Order of two Bloch levels at Γ in a tetragonal lattice with space group P4̄2₁c

A particle in the infinite continuum has H = −∇² + V, with

V = 0.8 C₁ + 0.8 C₂ + 1.5 C₃
C₁ = cos x cos z + cos y cos z
C₂ = cos 2x sin z − cos 2y sin z
C₃ = sin x sin y sin 2z

The coordinates are the phases bᵢ·r of the cell's reciprocal basis, so ∇² = ∂x² + ∂y² + 0.75∂z², with energies in units of ħ²b₁²/2m. Reciprocal vectors G = (h, j, l) have integer entries, and |G|² = h² + j² + 0.75l².

At Bloch vector k = (0, 0, 0), sector A is odd under (x, y, z) → (−y + π, −x + π, z + π) and (−x + π, y + π, −z + π). Sector B is even under (−x + π, y + π, −z + π), and odd under (−y + π, −x + π, z + π). Bound their lowest levels, E_A and E_B, and Δ = E_B − E_A.

Bounds are rounded outwards (lower ones down, upper ones up). Percentages, and bounds on Δ for this V, come from the printed numbers.

Term by term V ≥ −(0.8×2 + 0.8×2 + 1.5×1) = −4.7, and subdividing the cell proves V ≥ v = −2.15.

Sector A has symmetrized waves of kinetic energy 0.75, 1, 1.75, …, of which twelve are needed.

function | kinetic energy t | mean square
f₁ = cos z | 0.75 | 1/2
f₂ = cos x + cos y | 1 | 1
f₃ = cos x sin z − cos y sin z | 1.75 | 1/2
f₄ = cos x cos y cos z | 2.75 | 1/8
f₅ = sin x sin y sin z | 2.75 | 1/8
f₆ = cos x cos 2z + cos y cos 2z | 4 | 1/2
f₇ = cos 2x cos z + cos 2y cos z | 4.75 | 1/2
f₈ = cos 2x cos y sin z − cos x cos 2y sin z | 5.75 | 1/4
f₉ = cos 2x sin 2z − cos 2y sin 2z | 7 | 1/2
f₁₀ = sin 2x sin y sin 2z + sin x sin 2y sin 2z | 8 | 1/4
f₁₁ = sin x sin y sin 3z | 8.75 | 1/8
f₁₂ = cos 3x sin z − cos 3y sin z | 9.75 | 1/2

C₁f₁ = (1/2) f₂ + (1/2) f₆
C₂f₁ = (1/2) f₉
C₃f₁ = (1/2) f₅ + (1/2) f₁₁
Vf₁ = 0.4 f₂ + 0.75 f₅ + 0.4 f₆ + 0.4 f₉ + 0.75 f₁₁
C₁f₂ = f₁ + 2 f₄ + (1/2) f₇
C₂f₂ = (1/2) f₃ + f₈ + (1/2) f₁₂
C₃f₂ = (1/2) f₁₀
Vf₂ = 0.8 f₁ + 0.4 f₃ + 1.6 f₄ + 0.4 f₇ + 0.8 f₈ + 0.75 f₁₀ + 0.4 f₁₂

So f₁ has energy θ = 0.75, and squared couplings (after normalization) w₂ = 0.4²×2 = 0.32, w₅ = 0.75²/4 = 0.140625, w₆ = 0.4² = 0.16, w₉ = 0.4² = 0.16 and w₁₁ = 0.75²/4 = 0.140625. Orthogonal to f₁ and f₂, H ≥ t + v ≥ 1.75 − 2.15 = −0.4. So E = −0.51 is a lower bound if the Schur complement of H − E on f₁ and f₂ is nonnegative. Each other function lowers that by at most the product of its couplings over t + v − E, which leaves 1/2 × [[a, b], [b, c]], with
a = 1.26 − 0.140625/1.11 − 0.16/2.36 − 0.16/5.36 − 0.140625/7.11 ≥ 1.015
c = 3.02 − 0.16/0.11 − 0.64/1.11 − 0.16/3.11 − 0.32/4.11 − 0.28125/6.36 − 0.16/8.11 ≥ 0.795
b = 0.8
As a > 0 and ac ≥ b², E_A ≥ −0.51. From above, f₁ + u f₂ has energy (0.75 + 1.6 u + 2 u²)/(1 + 2 u²), and u = −0.57 gives E_A ≤ 0.30.

Sector B starts at t = 0.75, 1.75, 2.75, …, of which twelve are needed.

function | t | mean square
g₁ = sin z | 0.75 | 1/2
g₂ = cos x cos z − cos y cos z | 1.75 | 1/2
g₃ = sin x sin y cos z | 2.75 | 1/8
g₄ = cos 2x − cos 2y | 4 | 1
g₅ = cos x sin 2z + cos y sin 2z | 4 | 1/2
g₆ = cos 2x cos y cos z − cos x cos 2y cos z | 5.75 | 1/4
g₇ = cos 2x cos 2z − cos 2y cos 2z | 7 | 1/2
g₈ = cos 2x cos 2y sin z | 8.75 | 1/8
g₉ = sin x sin y cos 3z | 8.75 | 1/8
g₁₀ = cos 3x cos z − cos 3y cos z | 9.75 | 1/2
g₁₁ = sin 3x sin y sin 2z − sin x sin 3y sin 2z | 13 | 1/4
g₁₂ = cos 4x sin z + cos 4y sin z | 16.75 | 1/2

C₁g₁ = (1/2) g₅
C₂g₁ = (1/2) g₄ − (1/2) g₇
C₃g₁ = (1/2) g₃ − (1/2) g₉
Vg₁ = 0.75 g₃ + 0.4 g₄ + 0.4 g₅ − 0.4 g₇ − 0.75 g₉
C₁g₄ = (1/2) g₂ + g₆ + (1/2) g₁₀
C₂g₄ = g₁ − 2 g₈ + (1/2) g₁₂
C₃g₄ = (1/2) g₁₁
Vg₄ = 0.8 g₁ + 0.4 g₂ + 0.8 g₆ − 1.6 g₈ + 0.4 g₁₀ + 0.75 g₁₁ + 0.4 g₁₂

Here θ = 0.75, and w₃ = 0.75²/4 = 0.140625, w₄ = 0.4²×2 = 0.32, w₅ = 0.4² = 0.16, w₇ = 0.4² = 0.16 and w₉ = 0.75²/4 = 0.140625. Keeping g₁ and g₄, with E = −0.43 below 1.75 − 2.15:
a = 1.18 − 0.140625/1.03 − 0.16/2.28 − 0.16/5.28 − 0.140625/7.03 ≥ 0.922
c = 8.86 − 0.16/0.03 − 0.32/4.03 − 0.64/7.03 − 0.16/8.03 − 0.28125/11.28 − 0.16/15.03 ≥ 3.3
b = 0.8
As a > 0 and ac ≥ b², E_B ≥ −0.43. From above, g₁ + u g₄ has energy (0.75 + 1.6 u + 8 u²)/(1 + 2 u²), and u = −0.12 gives E_B ≤ 0.66.

So far −0.73 ≤ Δ ≤ 1.17, which leaves the order open. Now let P project on a sector's n functions of least kinetic energy, listed above or not. Ritz's upper bound ignores the rest. Schur's lower bound keeps the couplings to them, but lowers V to −2.15 among them. Aronszajn's lowers W = V + 2.15 ≥ 0 to WP(PWP)⁻¹PW, and also bounds the second level, which Temple's inequality needs.

sector | n | Ritz (upper) | Schur | Aronszajn | Temple | (upper − best lower)/splitting | time
A | 1 | 0.75 | −1.32 | −1.17 | no bound | 495% | 4 ms
A | 3 | 0.28 | −0.15 | −0.07 | −3.74 | 90% | 4 ms
A | 7 | 0.156 | 0.089 | 0.093 | −0.207 | 16% | 4 ms
A | 19 | 0.1114 | 0.1053 | 0.1055 | 0.0626 | 1.5% | 5 ms
A | 43 | 0.10674 | 0.10655 | 0.10655 | 0.10374 | 0.049% | 8 ms
A | 95 | 0.10657107 | 0.10657049 | 0.10657049 | 0.10655439 | 0.00015% | 22 ms
B | 1 | 0.75 | −0.41 | −0.41 | no bound | 299% | 3 ms
B | 4 | 0.69 | 0.30 | 0.36 | −0.23 | 85% | 3 ms
B | 10 | 0.538 | 0.476 | 0.479 | 0.250 | 15% | 4 ms
B | 24 | 0.4969 | 0.4942 | 0.4943 | 0.4716 | 0.67% | 5 ms
B | 55 | 0.494723 | 0.494647 | 0.494648 | 0.493432 | 0.019% | 11 ms
B | 123 | 0.49465512 | 0.49465489 | 0.49465489 | 0.49464838 | 5.9×10⁻⁵% | 32 ms

Hence 0.38808382 ≤ Δ ≤ 0.38808463, and A is lower. Among all the levels at this k (uncertified), E_A is band 2 and E_B is band 3.

First-order perturbation theory gives Δ = 0, missing the splitting. Second order gives 0.75 − 0.32/0.25 − 0.140625/2 − 0.16/3.25 − 0.16/6.25 − 0.140625/8 ≈ −0.6927 for A, which is provably too low, by about 206% of |Δ|. For B it gives 0.75 − 0.140625/2 − 0.48/3.25 − 0.16/6.25 − 0.140625/8 ≈ 0.4888, which is provably too low, by about 1.5% of |Δ|.

With λV in place of V, the two unrounded second-order sums predict Δ ≈ 1.1815 λ².

λ | predicted | certified Δ
−1 | 1.18 | [0.388, 0.389]
0.25 | 0.0738 | [0.0590, 0.0591]
0.5 | 0.295 | [0.168, 0.169]
1 | 1.18 | [0.388, 0.389]
2 | 4.73 | [0.695, 0.696]
4 | 18.9 | [0.880, 0.881]